Two spinless fermions in a harmonic trap with a barrier, in one dimension

Two spinless fermions (ħ = m = 1) move in the continuum on the whole line, in the potential v(x) = 0.5x² + 5 exp(−x²/0.25). They have the softened dipolar repulsion w(r) = 1/(r² + 1)^(3/2). E is the lowest level, and E′ the second level.

Bounds, including those on v, orbital energies and Onsager's cost, are rounded outwards (lower ones down, upper ones up). Tabulated gaps come from the printed numbers.

Cutting the line at ±5 with Neumann conditions can only lower E, and v ≥ 12.500 outside. With one or two particles out there, their repulsion dropped and the rest bounded as below, the energy is at least 1.685 + 12.500 = 14.185 or 2 × 12.500 = 25.000. So a lower bound for |x| < 5 holds on the whole line, up to 14.185.

Inside the cuts, orbitals 1 to 4 have energies of at least 1.6858, 1.8151, 3.5301, 3.8701. Dropping w gives E ≥ 1.6858 + 1.8151 = 3.5009.

Onsager: w is positive definite, so the two particles with countercharges 0.8 and 0.8 at −1.25 and 1.25 have energy ≥ 0, self-terms included. In place of their repulsion, v gains 0.8w(|x + 1.25|) + 0.8w(|x − 1.25|), at a cost of ½(2 + 0.8² + 0.8²)w(0) + 0.64w(2.5) ≤ 1.673. The new levels inside the cuts give E ≥ 2.350 + 2.489 − 1.673 = 3.166, worse than dropping w.

A preliminary trial state gives E ≤ 3.58. Bazley's inequality w ≥ P[P(w + c)⁻¹P]⁻¹P − c holds for any projection P and shift c > 0. If P keeps the orbital products with energy under the cutoff 3.58 + c, all others stay at or above 3.58, and a finite matrix gives the bound. For the orbitals (1,2) alone, ⟨w⟩ ≈ 0.377 − 0.300 ≈ 0.077 would become 1/0.6355 − 1.5 ≈ 0.074 at c = 1.5. The cutoff 5.08 keeps one state and gives 3.574. The final trial state's main configurations in the first eight orbitals have these uncertified weights.
orbitals | energy | in that matrix's lowest state | in the final trial state
(1,2) | 1.6858 + 1.8151 = 3.5009 | 1.0000 | 0.9990
(2,3) | 1.8151 + 3.5301 = 5.3452 | left out | 0.0007
all others | – | under 0.0005 | 0.0003

Rayleigh–Ritz with walls at ±5 gives upper bounds, and gaps are relative to w's effect, 0.0748.
c | cutoff | Neumann states | lower | upper | gap | time
1.5 | 5.08 | 1 | 3.5746 | 3.5780 | 4.5% | 40 ms
3 | 6.58 | 5 | 3.57550 | 3.57623 | 0.98% | 40 ms
7 | 10.58 | 18 | 3.575714 | 3.575772 | 0.078% | 40 ms
15 | 18.58 | 73 | 3.5757246 | 3.5757273 | 0.0036% | 50 ms
So 3.5757246 ≤ E ≤ 3.5757273. Even without w, the enclosures of the orbital energies would leave a gap of 1.1×10⁻⁶. The trial state has ⟨w⟩ ≈ 0.0726 and largest natural occupations 1.000, 1.000, under 0.001, under 0.001.

The same method encloses the other states.
state | bound without w (inside the cuts) | main orbitals and weight | lower | upper | minus E
second level | 5.2159 | (1,3), 93% | 5.3692024 | 5.3692076 | [1.7934751, 1.7934830]
third level | 5.3452 | (2,3), 82% | 5.5046249 | 5.5046305 | [1.9288976, 1.9289059]

Other repulsions give:
w | E | E′ − E
0.1/(r² + 1)^(3/2) | [3.50865, 3.50866] | [1.72652, 1.72655]
0.25/(r² + 1)^(3/2) | [3.52008, 3.52009] | [1.74204, 1.74206]
0.5/(r² + 1)^(3/2) | [3.53889, 3.53890] | [1.76367, 1.76370]
1.5/(r² + 1)^(3/2) | [3.61156, 3.61158] | [1.81013, 1.81017]